Bounds on the charge gap of an acyclic C₁₂H₁₄ non-Kekulé diradical in the extended Hubbard model

The molecule is C₁₂H₁₄, with the SMILES [CH2]C([CH2])=C(C(=C)C=C)C(=C)C=C. Its 12 carbons, numbered in that order, have one π orbital each, and the 11 bonds are 1–2–3, 4–5–6, 7–8, 9–10, 11–12, 2–4, 4–9, 5–7 and 9–11. The Hamiltonian is H = −t Σ hᵢⱼ + U Σ nᵢ↑nᵢ↓ + V Σ (nᵢ − 1)(nⱼ − 1), where hᵢⱼ = Σσ (c†ᵢσ cⱼσ + h.c.) hops along a bond. Here t = 1, U = 4 and V = 1.5 on the bonds, so energies are in units of t.

E(N) is the lowest energy of this finite lattice model with N π electrons and any spin. We bound Δ = E(13) + E(11) − 2E(12), the model's ionization energy less its electron affinity.

Bounds are rounded outwards (lower ones down, upper ones up). Differences and percentages come from the printed numbers.

The Hückel levels are ±2.2725, ±1.6180, ±1.4924, ±0.7801, ±0.6180 and 0 (twice), so 12 free electrons leave an open shell, with two in the two orbitals at 0. The interaction alone is least for occupations such as 111111111110, 111111111111 and 211111111111, with 11, 12 and 13 electrons. The graph is bipartite, so particle–hole symmetry gives E(13) = E(11) + 4.

energy | N = 11 | N = 12 | N = 13 | second difference
free electrons | −13.5620 | −13.5620 | −13.5620 | 0.0000
least interaction energy | 0 | 0 | 4 | 4
best determinant found (upper bounds) | −7.979 | −6.954 | −3.979 | 1.950
Lanczos vector (upper bounds) | −9.204 | −7.975 | −5.204 | 1.542

The Lanczos vectors have spins 1/2, 1 and 1/2. To prove Δ > 0, lower bounds on E(11) and E(13) must add up to more than 2×(−7.975) = −15.950. For each N we minimize ⟨H⟩ over moments for which ⟨A†B⟩ is a positive semidefinite matrix and ⟨A†(Σnᵢ − N)⟩ = 0, averaging over the four permutations of the atoms that preserve H, and verify the dual solution in interval arithmetic. For N = 11 and 13 every multiplet has a member with total Sᶻ = ½, so that is fixed too. Rung 0 draws A and B from 1, cᵢσ, nᵢ, nᵢ↑nᵢ↓, cᵢ↑cᵢ↓ and the spins Sᵢ, and each later rung adds a family, all together with adjoints, spin-rotated images and i ↔ j.

rung | added | most moments | seconds | E(11) ≥ | E(12) ≥ | E(13) ≥ | Δ ≥ | Δ ≤
0 | – | 422 | 1 | −14.595 | −13.563 | −10.595 | −9.240 | 12.718
1 | nᵢ↓cᵢ↑ on the 12 atoms | 604 | 1.2 | −12.723 | −11.176 | −8.723 | −5.496 | 7.944
2 | c†ᵢσ cⱼσ′ and cᵢσ cⱼσ′ on the 11 bonds | 1446 | 9.3 | −10.213 | −8.705 | −6.213 | −0.476 | 3.002
3 | Sᶻᵢcⱼ↑ + S⁻ᵢcⱼ↓ on the 11 bonds | 1964 | 15 | −9.974 | −8.470 | −5.974 | 0.002 | 2.532
4 | nᵢcⱼ↑ on the 11 bonds | 2772 | 33 | −9.778 | −8.356 | −5.778 | 0.394 | 2.304
5 | c†ⱼ↓cᵢ↑cᵢ↓ on the 11 bonds | 3830 | 70 | −9.654 | −8.297 | −5.654 | 0.642 | 2.186

Rung 3 is the first to prove Δ > 0. By the last, 12 electrons are favoured over both 11 and 13 for every chemical potential between −7.975 + 9.654 = 1.679 and −5.654 + 7.975 = 2.321. The last brackets on the three energies are 0.450, 0.322 and 0.450 wide, which makes that on Δ 1.544 wide, or 100% of the trial states' |Δ|.

Rung 4 gives these bounds when it is told less about the sector.

rung 4 with | E(11) ≥ | E(12) ≥ | E(13) ≥ | Δ ≥ | Δ ≤
no condition on Sᶻ | −9.817 | −8.356 | −5.817 | 0.316 | 2.304
only ⟨Σnᵢ⟩ = N | −9.820 | −8.356 | −5.820 | 0.310 | 2.304

These are some of the last rung's uncertified moments, with the symmetry-averaged trial states' in brackets.

moment | N = 11 | N = 12 | N = 13
⟨n₁⟩ | 0.901 (0.904) | 1.000 (1.000) | 1.099 (1.096)
⟨n₂⟩ | 0.960 (1.022) | 1.000 (1.000) | 1.040 (0.978)
⟨n₄⟩ | 0.837 (0.681) | 1.000 (1.000) | 1.163 (1.319)
⟨n₅⟩ | 0.933 (0.994) | 1.000 (1.000) | 1.067 (1.006)
⟨n₆⟩ | 0.862 (0.804) | 1.000 (1.000) | 1.137 (1.196)
⟨n₇⟩ | 0.973 (0.982) | 1.000 (1.000) | 1.027 (1.018)
⟨n₈⟩ | 0.932 (0.964) | 1.000 (1.000) | 1.068 (1.036)
Σ⟨nᵢ↑nᵢ↓⟩ | 1.278 (1.371) | 1.530 (1.539) | 2.278 (2.371)

For other values of V rung 3 gives:

V | E(11) | E(12) | E(13) | Δ ≥ | trial Δ | Δ ≤
0 | [−7.880, −7.412] | [−6.537, −6.213] | [−3.880, −3.412] | 0.666 | 1.602 | 2.250
0.5 | [−8.443, −7.882] | [−7.062, −6.710] | [−4.443, −3.882] | 0.534 | 1.656 | 2.360
1 | [−9.118, −8.462] | [−7.679, −7.287] | [−5.118, −4.462] | 0.338 | 1.650 | 2.434
2 | [−11.228, −10.232] | [−9.663, −8.833] | [−7.228, −6.232] | −0.790 | 1.202 | 2.862
4 | [−23.850, −23.014] | [−21.298, −19.024] | [−19.850, −19.014] | −5.652 | −3.980 | 0.568